Extinction rate of a population with one-way infection, pair annihilation and death by crowding

Each site of an infinite chain is empty (0) or holds a particle (1). Strings of adjacent sites change as follows:
1 → 0 at rate 1
10 → 11 at rate 1
11 → 00 at rate 1
111 → 101 at rate 0.5
Bound the gap α above the empty state: the supremum of the rates at which the mean particle number decays exponentially from every finite start.

Bounds are rounded outwards (lower ones down, upper ones up). The percentage width comes from the printed bounds.

Let [w] count the occurrences of a pattern w, with * for any site, and let a prime denote the expected rate of change. Empty sites can be eliminated, as in [10] = [1] − [11]. Then
[1]′ = −3[11] − 0.5[111]
[11]′ = [1] − 4[11] + [1*1] − 4[111]
[1*1]′ = [11] − 2[1*1] − 3[111] + [1**1] − [1*11] − 2[11*1] − [1111]
[111]′ = [11] + [1*1] − 7.5[111] + [1*11] − 4[1111]

Lower bounds. These equations need not close. It is enough to find a combination F, at least a multiple of the particle number, with F′ ≤ −γF in every finite configuration; then α ≥ γ.
- F = [1] has F′ = −3[11] − 0.5[111]. On the configurations 1, 11, 101, 111, 1001, 1011, 1101, 1111, −F′/F is 0, 1.50, 0, 2.17, 0, 1.00, 1.00, 2.50. In general −F′ = 3[11] + 0.5[111] ≥ 0, which does not show decay.
- F = 50[1] − 27[11] = 23[1] + 27[01] has F′ = −27[1] − 42[11] − 27[1*1] + 83[111]. On the configurations 1, 11, 101, 111, 1001, 1011, 1101, 1111, −F′/F is 0.54, 1.32, 0.81, 1.14, 0.54, 1.22, 1.22, 1.03. In general −F′ − 0.54F = 0.58[11] + 56[011] + 27[101] ≥ 0, so α ≥ 0.54.
- F = 30[1] − 25[11] − [1*1] + 11[111] = 15[1] + 4[01] + [001] + 10[010] has F′ = −25[1] + 20[11] − 12[1*1] + 5.5[111] − [1**1] + 12[1*11] + 2[11*1] − 43[1111]. On the configurations 1, 11, 101, 111, 1001, 1011, 1101, 1111, −F′/F is 0.83, 0.86, 1.05, 0.83, 0.85, 0.88, 1.03, 1.28. In general −F′ − 0.83F = 0.1[010] + 0.83[101] + [0101] + 0.95[0110] + [1001] + 11[1010] + 29.05[1111] ≥ 0, so α ≥ 0.83.

Upper bounds. Ending the process once its particles span more than 3 sites only speeds the decay. The shapes 1, 11, 101, 111 then have the generator G = [[−2,1,0,0], [2,−4,0,1], [2,0,−4,1], [2,2,1.5,−6.5]]. The vector f = (4, 4, 4, 4) has −Gf = (4, 4, 4, 4) ≤ 1.00f, so α ≤ 1.00. Widths 2, 4, 6, 9, 12 with f optimized give 1.27, 0.918, 0.8732, 0.86519, 0.864694 (the last in 4 s).

An F with F′ ≥ −γF likewise gives α ≤ γ. Linear programs over the patterns up to each length, verified in integers, give:
length | α ≥ | α ≤ | seconds
1 | none | 3.50 | 0.2
2 | 0.541 | 1.64 | 0.2
3 | 0.839 | 1.12 | 0.2
4 | 0.8599 | 0.930 | 0.2
5 | 0.86415 | 0.888 | 0.3
6 | 0.86457 | 0.8730 | 0.7
8 | 0.864650 | 0.8659 | 9

So 0.864650 ≤ α ≤ 0.864694, a width of 0.0051% of the upper bound. Of the lengths tried, 2 is the first to prove exponential extinction.